When does a star of 1 + 5 + 30 relativistic bosons with masses 1, 2 and 3 collapse?

In the 3D continuum, H = Σ √(pᵢ² + mᵢ²) − GΣ mᵢmⱼ/rᵢⱼ, with ħ = c = 1. The bosons are 1 of mass 1 (A), 5 of mass 2 (B) and 30 of mass 3 (C). Bound G*, the coupling beyond which H has no lower bound.

Final and intermediate bounds are rounded outwards (lower ones down, upper ones up), with each t rounded up. Gaps come from the printed bounds.

1. Sharing out the pairs. By Kato's inequality, √(p² + m²) ≥ |p| ≥ 2/(πr) about any point. Split each pair's attraction between its two ends, and call a particle's total its load. Then H ≥ 0 if G times every load is at most 2/π. In units of G, the strengths total 40 for BB, 3915 for CC, 10 for AB, 90 for AC and 900 for BC.
Split evenly, each A carries (0.5·10 + 0.5·90) = 50, B carries (40 + 0.5·10 + 0.5·900)/5 = 99 and C carries (3915 + 0.5·90 + 0.5·900)/30 = 147. So G* ≥ 2/(π·147) ≥ 0.004330.
If A takes all of AB, A takes all of AC and B takes 0.73 of BC, each A carries (10 + 90) = 100, B carries (40 + 0.73·900)/5 = 139.4 and C carries (3915 + 0.27·900)/30 = 138.6. So G* ≥ 2/(π·139.4) ≥ 0.004566.

2. A collapsing state. √(p² + m²) ≤ |p| + m, and e^(−ar) has ⟨|p|⟩ = 8a/(3π). Clouds from e^(−ar) and e^(−br) have ⟨1/r₁₂⟩ = ab(a² + 3ab + b²)/(a + b)³, which is 5a/8 at a = b. Put A in a state so wide that only its rest mass counts, B in e^(−2λr) and C in e^(−3λr). The kinetic energy is at most the rest mass plus 800λ/(3π). The attraction is Gλ times 40·5·2/8 + 3915·5·3/8 + 900·2·3·(2² + 3·2·3 + 3²)/5³ ≥ 8729.8. If that wins, ⟨H⟩ → −∞ as λ grows, so G* ≤ 800/(3π·8729.8) ≤ 0.009724.

Result: 0.004566 ≤ G* ≤ 0.009724. Relative to the upper bound, 0.009724, the gaps are 55.5% (even split) and 53.0% (tuned split).

Below collapse, use √(p² + m²) ≥ t|p| + m√(1 − t²) with t ≥ πG·load/2, so that t|p| cancels each load. From above, ⟨√(p² + m²)⟩ ≤ √(⟨p²⟩ + m²). At G = 0.003, t = 0.472, 0.657, 0.654 puts the lowest energy above √(1 − 0.472²) + 10·√(1 − 0.657²) + 90·√(1 − 0.654²) ≥ 76.50. Step 2's state at λ = 0.27 puts it below 1 + 5·√(0.54² + 2²) + 30·√(0.81² + 3²) − 0.003·0.27·8729.8 ≤ 97.51, against the rest mass 101.

Second case. The bosons are 1 of mass 2 (A), 5 of mass 3 (B) and 30 of mass 4 (C).

1. Sharing out the pairs. In units of G, the strengths total 90 for BB, 6960 for CC, 30 for AB, 240 for AC and 1800 for BC.
Split evenly, each A carries (0.5·30 + 0.5·240) = 135, B carries (90 + 0.5·30 + 0.5·1800)/5 = 201 and C carries (6960 + 0.5·240 + 0.5·1800)/30 = 266. So G* ≥ 2/(π·266) ≥ 0.002393.
If A takes 0.44 of AB, A takes all of AC and B takes 0.64 of BC, each A carries (0.44·30 + 240) = 253.2, B carries (90 + 0.56·30 + 0.64·1800)/5 ≤ 251.8 and C carries (6960 + 0.36·1800)/30 = 253.6. So G* ≥ 2/(π·253.6) ≥ 0.002510.

2. A collapsing state. Put A in e^(−2λr), B in e^(−3λr) and C in e^(−4λr). The kinetic energy is at most the rest mass plus 1096λ/(3π). The attraction is Gλ times 90·5·3/8 + 6960·5·4/8 + 30·2·3·(2² + 3·2·3 + 3²)/5³ + 240·2·4·(2² + 3·2·4 + 4²)/6³ + 1800·3·4·(3² + 3·3·4 + 4²)/7³ ≥ 21845. If that wins, ⟨H⟩ → −∞ as λ grows, so G* ≤ 1096/(3π·21845) ≤ 0.005324.

Result: 0.002510 ≤ G* ≤ 0.005324. Relative to the upper bound, 0.005324, the gaps are 55.1% (even split) and 52.9% (tuned split).

At G = 0.001, t = 0.398, 0.396, 0.399 puts the lowest energy above 2·√(1 − 0.398²) + 15·√(1 − 0.396²) + 120·√(1 − 0.399²) ≥ 125.64. Step 2's state at λ = 0.16 puts it below √(0.32² + 2²) + 5·√(0.48² + 3²) + 30·√(0.64² + 4²) − 0.001·0.16·21845 ≤ 135.25, against the rest mass 137.

Third case. The bosons are 1 of mass 3 (A), 5 of mass 4 (B) and 30 of mass 10 (C).

1. Sharing out the pairs. In units of G, the strengths total 160 for BB, 43500 for CC, 60 for AB, 900 for AC and 6000 for BC.
Split evenly, each A carries (0.5·60 + 0.5·900) = 480, B carries (160 + 0.5·60 + 0.5·6000)/5 = 638 and C carries (43500 + 0.5·900 + 0.5·6000)/30 = 1565. So G* ≥ 2/(π·1565) ≥ 0.0004067.
If A takes none of AB, A takes all of AC and B takes all of BC, each A carries 900, B carries (160 + 60 + 6000)/5 = 1244 and C carries (43500)/30 = 1450. So G* ≥ 2/(π·1450) ≥ 0.0004390.

2. A collapsing state. Put A in a state so wide that only its rest mass counts, B in e^(−λr) and C in e^(−3λr). The kinetic energy is at most the rest mass plus 760λ/(3π). The attraction is Gλ times 160·5·1/8 + 43500·5·3/8 + 6000·3·(1² + 3·3 + 3²)/4³ ≥ 87006. If that wins, ⟨H⟩ → −∞ as λ grows, so G* ≤ 760/(3π·87006) ≤ 0.0009269.

Result: 0.0004390 ≤ G* ≤ 0.0009269. Relative to the upper bound, 0.0009269, the gaps are 56.1% (even split) and 52.6% (tuned split).

At G = 0.0003, t = 0.425, 0.587, 0.684 puts the lowest energy above 3·√(1 − 0.425²) + 20·√(1 − 0.587²) + 300·√(1 − 0.684²) ≥ 237.7. Step 2's state at λ = 0.96 puts it below 3 + 5·√(0.96² + 4²) + 30·√(2.88² + 10²) − 0.0003·0.96·87006 ≤ 310.8, against the rest mass 323.